Ising model on the simple cubic lattice, with J₁, J₂, J₃, J₅ and J₇

The infinite simple cubic lattice consists of the integer points (x, y, z), with metric R² = x² + y² + z². Each site has a spin σ = ±1, and H = Σ J σᵢσⱼ, counting each pair once, with couplings labelled by symmetry class.

class | R² | example | pairs per site
1 | 1 | (0,0,0) to (1,0,0) | 3
2 | 2 | (0,0,0) to (1,1,0) | 6
3 | 3 | (0,0,0) to (1,1,1) | 4
5 | 5 | (0,0,0) to (2,1,0) | 12
7 | 8 | (0,0,0) to (2,2,0) | 6

Bound the ground-state energy per site, E₀, for (J₁, J₂, J₃, J₅, J₇) = (6, −4, −1, −1, 1), (−6, −1, −1, 1, 1), (−10, −1, −3, 2, 1) and (5, 3, −2, 1, 2).

With spatial averages C = ⟨σᵢσⱼ⟩, the energy per site is E = 3J₁C₁ + 6J₂C₂ + 4J₃C₃ + 12J₅C₅ + 6J₇C₇. An inequality that holds in every state of a small cluster can be averaged over all the cluster's symmetry images. That makes it a linear constraint on these moments in any configuration, periodic or not. Below, a, b, c, … are the values on a cluster's sites, in order, and brackets give the classes of their pairs. Each step adds a constraint that the last optimum violates, and minimizes E again. The steps were picked from a wider search, with the final certificate known.

For (6, −4, −1, −1, 1), E = 18C₁ − 24C₂ − 4C₃ − 12C₅ + 6C₇. Term by term, E ≥ −64 at the moments (C₁, C₂, C₃, C₅, C₇) = (−1, 1, 1, 1, −1).
On the triangle a (0,0,0), b (1,0,0), c (2,1,0) [ab in class 1; bc in 2; ac in 5], ⟨(a+b−c)²⟩ = 3 + 2C₁ − 2C₂ − 2C₅ ≥ 1, as the sum is odd, so L₁ = 1 + C₁ − C₂ − C₅ ≥ 0. It was −2 at the last optimum; now linear programming gives E ≥ −40 at (−1, 1, 1, −1, −1).
On the straight row a (0,0,0), b (1,1,0), c (2,2,0) [ab, bc in 2; ac in 7], (a−b+c)² ≥ 1 gives L₂ = 1 − 2C₂ + C₇ ≥ 0. It was −2; now E ≥ −28 at (−1, 1, 1, −1, 1).
On (0,0,0), (1,1,0), (0,0,1) [ac in 1; ab in 2; bc in 3], (a−b+c)² ≥ 1 gives L₃ = 1 + C₁ − C₂ − C₃ ≥ 0. It was −2; now E ≥ −24 at (−1, 0, 0, 0, −1).
On (2,0,0), (0,2,0), (0,0,2) [all pairs in class 7], (a+b+c)² ≥ 1 gives L₄ = 1 + 3C₇ ≥ 0. It was −2; now E ≥ −68/3 at (−1, 1/3, −1/3, −1/3, −1/3).
On (0,0,0), (1,0,0), (2,2,0) [ab in 1; bc in 5; ac in 7], (a+b+c)² ≥ 1 gives L₅ = 1 + C₁ + C₅ + C₇ ≥ 0. It was −2/3; now E ≥ −22 at (−2/3, 1/3, 0, 0, −1/3).
The certificate is E + 22 = 13L₁ + (7/2)L₂ + 4L₃ + (1/2)L₄ + L₅, in which no term is negative. From above, a search of periodic cells suggests σ = −1 only where 2x + 2y + z ≡ 0, 1 mod 4 (4-site cell). Per cell 10 of 12, 8 of 24, 8 of 16, 24 of 48 and 16 of 24 pairs are antiparallel, which matches the optimum, so E₀ = −22.
Relative to the ordering energy (a uniformly random configuration’s energy minus this one’s), 22, the gap went 191%, 82%, 27%, 9.1%, 3.0%, 0, and dropping one constraint reopens it to 100% (L₁), 21% (L₂), 27% (L₃), 4.5% (L₄) or 3.0% (L₅). For general couplings the multipliers are (3J₁ + 4J₃ − 12J₅)/2 on L₁, (4J₃ + 12J₅ − 3J₁ − 12J₂)/4 on L₂, −4J₃ on L₃, (4J₂ + 8J₇ − J₁ − 4J₃ − 12J₅)/4 on L₄ and (3J₁ + 4J₃ + 12J₅)/2 on L₅. Varying J₅ alone, the proof holds for −7/6 ≤ J₅ ≤ −5/6. Above −5/6 the structure is beaten by σ = −1 only where x + y + z ≡ 0 mod 2 (2-site cell, rock-salt order), with moments (−1, 1, −1, −1, 1).

For (−6, −1, −1, 1, 1), E = −18C₁ − 6C₂ − 4C₃ + 12C₅ + 6C₇. With L₁ to L₅, E ≥ −38 at (1, 1/3, 1, −1, −1/3).
On the sites of L₁, (a−b+c)² ≥ 1 gives L₆ = 1 − C₁ − C₂ + C₅ ≥ 0. It was −4/3; now E ≥ −30 at (1, −1, 1, −1, −1/3).
On (0,0,0), (1,0,0), (0,1,0) [ab, ac in 1; bc in 2], (b+c−a)² ≥ 1 gives L₇ = 1 − 2C₁ + C₂ ≥ 0. It was −2; now E ≥ −22 at (1/3, −1/3, 1, −1, −1/3).
On (0,0,0), (2,2,0), (1,1,1) [ac, bc in 3; ab in 7], (a+b−c)² ≥ 1 gives L₈ = 1 − 2C₃ + C₇ ≥ 0. It was −4/3; now E ≥ −58/3 at (1/3, −1/3, 1/3, −1, −1/3).
On (2,0,0), (0,2,0), (0,0,1) [ac, bc in 5; ab in 7], (a+b+c)² ≥ 1 gives L₉ = 1 + 2C₅ + C₇ ≥ 0. It was −4/3; now E ≥ −18 at (5/9, 1/9, 1/3, −1/3, −1/3).
On the centred tetrahedron a (0,0,0), b (2,2,0), c (1,1,1), d (2,0,2), e (0,2,2) [ac, bc, cd, ce in 3; ab, ad, ae, bd, be, de in 7], ⟨(a+b−c+d+e)²⟩ = 5 − 8C₃ + 12C₇ ≥ 1, so L₁₀ = 1 − 2C₃ + 3C₇ ≥ 0. It was −2/3; now E ≥ −17 at (1/2, 0, 1/2, −1/2, 0).
On a (0,0,0), b (1,0,0), c (0,1,0), d (1,1,0), e (2,2,0) [ab, ac, bd, cd in 1; ad, bc, de in 2; be, ce in 5; ae in 7], ⟨(b+c+e−a−d)²⟩ = 5 − 8C₁ + 2C₂ + 4C₅ − 2C₇ ≥ 1, so L₁₁ = 2 − 4C₁ + C₂ + 2C₅ − C₇ ≥ 0. It was −1; now E ≥ −16 at (2/3, 1/3, 0, 0, −1/3).
The certificate is E + 16 = (1/2)L₄ + 9L₆ + (3/2)L₇ + 2L₁₀ + (3/2)L₁₁. Take σ = −1 only where z ≡ 0, 1 mod 4 (4-site cell). Per cell 2 of 12, 8 of 24, 8 of 16, 24 of 48 and 16 of 24 pairs are antiparallel, which matches the optimum, so E₀ = −16.
Relative to the ordering energy, 16, the gap went 138%, 88%, 38%, 21%, 13%, 6.3%, 0, and dropping one constraint reopens it to 2.5% (L₄), 11% (L₆), 8.3% (L₁₀) or 6.3% (L₁₁). Dropping just L₇ costs nothing. As C₃ = (1/2)L₄ − (1/2)L₁₀, any configuration within ε of E₀ has −(1/4)ε ≤ C₃ ≤ ε.

For (−10, −1, −3, 2, 1), E = −30C₁ − 6C₂ − 12C₃ + 24C₅ + 6C₇. With L₁ to L₁₁, E ≥ −141/5 at (3/10, 1/5, 1/2, −1/2, 0).
On (0,0,0), (2,1,0), (1,0,1) [ac in 2; bc in 3; ab in 5], (a+b−c)² ≥ 1 gives L₁₂ = 1 − C₂ − C₃ + C₅ ≥ 0. It was −1/5; now E ≥ −273/10 at (7/20, 1/5, 7/20, −9/20, −1/10).
On a (1,1,−1), b (0,0,0), c (1,0,0), d (2,0,0), e (0,1,0), f (2,1,0), g (0,2,0), k (1,2,0), l (2,2,0), m (1,1,1), add these lines, whose means follow the arrows:
  −3(bc + be + cd + df + eg + fl + gk + kl) → −24C₁
  −(ac + ae + af + ak + cm + em + fm + km) → −8C₂
  −2(ab + ad + ag + al + bm + dm + gm + lm) → −16C₃
  4(bf + bk + cg + cl + de + dk + el + fg) → 32C₅
  −4(bl + dg) → −8C₇
  4am + bd + bg + dl + gl − 4(ck + ef) → 0, in a further class 4, with R² = 4
Over 2¹⁰ states the least sum is −24, so L₁₃ = 3 − 3C₁ − C₂ − 2C₃ + 4C₅ − C₇ ≥ 0. It was −13/20; now E ≥ −26 at (2/3, 4/9, 1/2, 1/9, 0).
The certificate is E + 26 = 8L₆ + 4L₁₀ + 4L₁₁ + 2L₁₃. Take σ = −1 only where y − z ≡ 0, 1, 2 mod 6 (6-site cell). Per cell 4 of 18, 12 of 36, 8 of 24, 40 of 72 and 20 of 36 pairs are antiparallel, and the moments are (5/9, 1/3, 1/3, −1/9, −1/9), so E₀ = −26.
Relative to the ordering energy, 26, the gap went 8.5%, 5.0%, 0, and dropping one constraint reopens it to 5.7% (L₆), 10% (L₁₀), 7.9% (L₁₁) or 5.0% (L₁₃). The simpler choice of σ = −1 only where z ≡ 0, 1 mod 4 (4-site cell) has moments (2/3, 1/3, 0, 0, −1/3), so the certificate's nonzero term is L₁₃ = 1, and it lies 2·1 = 2 above the lower bound.

For (5, 3, −2, 1, 2), E = 15C₁ + 18C₂ − 8C₃ + 12C₅ + 12C₇. With L₁ to L₁₃, E ≥ −41 at (−1, −1, 1, −1, 1).
On a (1,0,0), b (2,0,0), c (0,1,0), d (0,2,0), e (0,0,1), f (1,1,1), g (0,0,2), add:
  ab + cd + eg → 3C₁
  ac + ae + ce − (af + cf + ef) → 0, in class 2
  −(bf + df + fg) → −3C₃
  ad + ag + bc + be + cg + de → 6C₅
  bd + bg + dg → 3C₇
Over 2⁷ states the least sum is −3, so L₁₄ = 1 + C₁ − C₃ + 2C₅ + C₇ ≥ 0. It was −2; now E ≥ −173/5 at (−1, −1, 1/5, 1/5, −1/5).
On a (0,0,0), b (2,0,0), c (1,1,0), d (0,2,0), e (1,0,1), f (0,1,1), g (1,1,1), k (2,1,1), l (1,2,1), m (0,0,2), o (1,1,2), add:
  cg + eg + fg + gk + gl + go → 6C₁
  ce + cf + ck + cl + ef + ek + eo + fl + fo + kl + ko + lo → 12C₂
  ag − (bg + dg + gm) → −2C₃
  bd + bm + dm → 3C₇
  co + el + fk − (ab + ad + am) → 0, in class 4
Over 2¹¹ states the least sum is −5, so L₁₅ = 5 + 6C₁ + 12C₂ − 2C₃ + 3C₇ ≥ 0. It was −14; now E ≥ −43/3 at (−1/3, −2/9, −1/3, −1/3, −1/3).
On a (1,0,0), b (2,0,0), c (0,1,0), d (1,1,0), e (0,2,0), f (0,0,1), g (1,0,1), k (0,1,1), l (1,1,1), m (2,1,1), o (1,2,1), p (0,0,2), r (1,1,2), add:
  3(ab + ad + ag + cd + ce + ck + fg + fk + fp) + 2(lm + lo + lr) + dl + gl + kl → 36C₁
  3(ac + af + bd + bg + cf + de + dg + dk + ek + gk + gp + kp) + dm + do + gm + gr + ko + kr + mo + mr + or → 45C₂
  3(ak + cg + df) − (bl + el + lp) → 6C₃
  3(ae + ap + bc + bf + cp + ef) → 18C₅
  3(be + bp + ep) → 9C₇
  2(bk + dp + eg) − (bo + br + em + er + mp + op) → 0, in a further class 6, with R² = 6
Over 2¹³ states the least sum is −18, so L₁₆ = 6 + 12C₁ + 15C₂ + 2C₃ + 6C₅ + 3C₇ ≥ 0. It was −5; now E ≥ −40/3 at (2/9, −4/9, 1/3, −7/18, −1/9).
On a (0,0,−2), b (0,0,−1), c (0,−2,0), d (0,−1,0), e (−2,0,0), f (−1,0,0), g (0,0,0), k (1,0,0), l (2,0,0), m (0,1,0), o (0,2,0), p (0,0,1), r (0,0,2), add:
  2(ab + bg + cd + dg + ef + fg + gk + gm + gp + kl + mo + pr) → 24C₁
  5(bd + bf + bk + bm + df + dk + dp + fm + fp + km + kp + mp) → 60C₂
  ad + af + ak + am + bc + be + bl + bo + cf + ck + cp + de + dl + dr + em + ep + fo + fr + ko + kr + lm + lp + mr + op → 24C₅
  ac + ae + al + ao + ce + cl + cr + eo + er + lo + lr + or → 12C₇
  4(bp + dm + fk) − 2(ag + cg + eg + gl + go + gr) → 0, in class 4
Over 2¹³ states the least sum is −24, so L₁₇ = 2 + 2C₁ + 5C₂ + 2C₅ + C₇ ≥ 0. It was −2/3; now E ≥ −118/9 at (−4/27, −7/27, 4/9, −5/27, −1/27).
The certificate is E + 118/9 = (19/18)L₁₀ + (14/3)L₁₄ + (17/18)L₁₅ + (1/3)L₁₆ + (1/3)L₁₇. Take σ = −1 only at (0,0,0), (2,0,0), (0,1,0), (2,1,0), (3,1,0), (0,1,1), (0,0,3), (0,1,3), with periods (1,1,1), (1,−1,1), (4,0,−4) (16-site cell). Per cell 28 of 48, 60 of 96, 16 of 64, 112 of 192 and 48 of 96 pairs are antiparallel, and the moments are (−1/6, −1/4, 1/2, −1/6, 0), so −118/9 ≤ E₀ ≤ −13. The gap, (1/3)·(1/4) + (1/3)·(1/12) = 1/9, comes from L₁₆ = 1/4 and L₁₇ = 1/12. The search did not close it.
Relative to the ordering energy, 13, the gap went 215%, 166%, 10%, 2.6%, 0.85%, and dropping one constraint widens it to 5.5% (L₁₀), 15% (L₁₄), 2.3% (L₁₅), 8.5% (L₁₆) or 2.6% (L₁₇). The simpler choice of σ = −1 only where 3x + 4y − z ≡ 0, 1, 2, 3 mod 8 (8-site cell) has moments (−1/3, −1/6, 1/2, 0, 0), so the certificate's nonzero terms are L₁₄ = 1/6, L₁₆ = 1/2 and L₁₇ = 1/2, and it lies (14/3)·(1/6) + (1/3)·(1/2) + (1/3)·(1/2) = 10/9 above the lower bound.

The searches whose results were kept took 1 s, with candidate clusters and inequalities already listed.